Young-diagram inequalities for the SU(5) polyacene strip

For each n ∈ ℤ, the sites aₙ, bₙ, cₙ and dₙ have five states (colours), P swaps two sites, and

H = Σₙ [P(aₙ, cₙ) + P(bₙ, dₙ) + P(cₙ, aₙ₊₁) + P(dₙ, bₙ₊₁) + P(aₙ, bₙ)].

Bound the ground-state energy per cell, e, in exact rationals.

Bounds are rounded outwards (lower ones down, upper ones up), but values after ≈ are rounded to the nearest. The gap and percentages come from the printed bounds.

Averaged over n, let x = ⟨P(aₙ, cₙ) + P(bₙ, dₙ) + P(cₙ, aₙ₊₁) + P(dₙ, bₙ₊₁)⟩/4 and y = ⟨P(aₙ, bₙ)⟩, so that e = 4x + y. A block here is two groups of sites, with one coupling inside each and one between them. The sum P(A) of all swaps in a group equals Σ(column − row) over the boxes of its Young diagram, which has at most five rows and is written by row lengths. The swaps across are P(A; B) = P(A ∪ B) − P(A) − P(B), and α⊗β → γ gives the diagrams of A, B and A ∪ B. A block's lowest level, averaged over its images under the lattice's symmetries, is a linear inequality on the means, and a linear program combines these.

Single bonds give x ≥ −1 and y ≥ −1, so e ≥ −4 − 1 = −5. Such blocks of three, four, five or six gain nothing in x and y alone.

Bring in the uncoupled p = ⟨P(aₙ, dₙ) + P(bₙ, cₙ) + P(cₙ, bₙ₊₁) + P(dₙ, aₙ₊₁)⟩/4, which must cancel in the end:
- 2P(b₁, c₁; a₁) − P(b₁, c₁) is least for [11]⊗[1] → [111], at 2(−3 + 1) − (−1) = −3, tied with [2]⊗[1] → [21], so 2x + 2y − p ≥ −3.
- P(c₁, d₁, c₂, d₂; a₂, b₂) − P(a₂, b₂) is least for [1111]⊗[2] → [21111], at (−9 + 6 − 1) − 1 = −5, tied with [211]⊗[11] → [21111], [211]⊗[2] → [2211] and [22]⊗[2] → [222], so 4x − y + 4p ≥ −5.
Then e = (16/7)x + (4/7)(2x + 2y − p) + (1/7)(4x − y + 4p) ≥ −16/7 − 12/7 − 5/7 = −33/7 ≈ −4.7143. An optimal point is x = −1, y = −5/7, p = −3/7.

Bring in the uncoupled q = ⟨P(cₙ, cₙ₊₁) + P(dₙ, dₙ₊₁)⟩/2 and r = ⟨P(aₙ, cₙ₊₁) + P(bₙ, dₙ₊₁) + P(cₙ, aₙ₊₂) + P(dₙ, bₙ₊₂)⟩/4, which must cancel in the end:
- 3P(c₁, b₂, c₂; a₂) − P(c₁, b₂, c₂) is least for [111]⊗[1] → [1111], at 3(−6 + 3) − (−3) = −6, tied with [21]⊗[1] → [211] and [3]⊗[1] → [31], so 6x + 3y − 2p − q ≥ −6.
- P(a₁, a₂, b₂; c₁, d₁, c₂) is least for [111]⊗[21] → [21111], at −9 + 3 − 0 = −6, tied with [21]⊗[111] → [21111], so 4x + 4p + r ≥ −6.
- 2P(a₁, c₂; c₁) − P(a₁, c₂) is least for [11]⊗[1] → [111], at 2(−3 + 1) − (−1) = −3, tied with [2]⊗[1] → [21], so 2x + 2q − r ≥ −3.
Then e = x + (1/3)(6x + 3y − 2p − q) + (1/6)(4x + 4p + r) + (1/6)(2x + 2q − r) ≥ −1 − 2 − 1 − 1/2 = −9/2 = −4.5. An optimal point is x = −1, y = −1/2, p = −1/4, q = −1, r = −1.

All two-group blocks of up to six among seven consecutive sites (ordered a₁, b₁, c₁, d₁, a₂, …), with 10 unknowns, give e ≥ −31/7 ≈ −4.4286 from 7 inequalities, a separate certificate that is not printed. The uncoupled p, q and r were picked with hindsight, by trying subsets of the means in this program's certificate.

From above, take products of antisymmetrized blocks. A swap is −1 inside one, and between blocks its mean is the chance of equal colours. Periods of 1, 2 and 3 cells were searched.
- Single sites, repeated every cell: give colour 1 to a₁, d₁ and colour 2 to b₁, c₁. Then x = 0 and y = 0, so e ≤ 0.
- Pairs, repeated every two cells: antisymmetrize a₁c₁ in colours {1, 2}, b₁d₁ in colours {3, 4}, a₂c₂ in colours {3, 4} and b₂d₂ in colours {1, 2}. Then x = (−4×1 + 4×0)/8 = −1/2 and y = 0, so e ≤ −2.
- Up to five sites, repeated every two cells: antisymmetrize a₁b₁c₁d₁ in colours {1, 2, 3, 4} and a₂b₂c₂d₂ in colours {1, 2, 3, 5}. Then x = (−4×1 + 4×3/16)/8 = −13/32 and y = −1, so e ≤ −21/8 = −2.625.

Numerically, weighted clusters of 7 sites certify e ≥ −4.216 (0.1 s for the best cluster tried), and a matrix-product state of bond dimension 32 certifies e ≤ −3.494 (18 s). The gap between the rational bounds −31/7 (from all two-group blocks) and −21/8 is 1.80, about 40% of the best upper bound's depth below the infinite-temperature energy of 1.

The matrix-product state has x = −0.685, y = −0.755, p = −0.197, q = −0.249 and r = 0.170 (uncertified).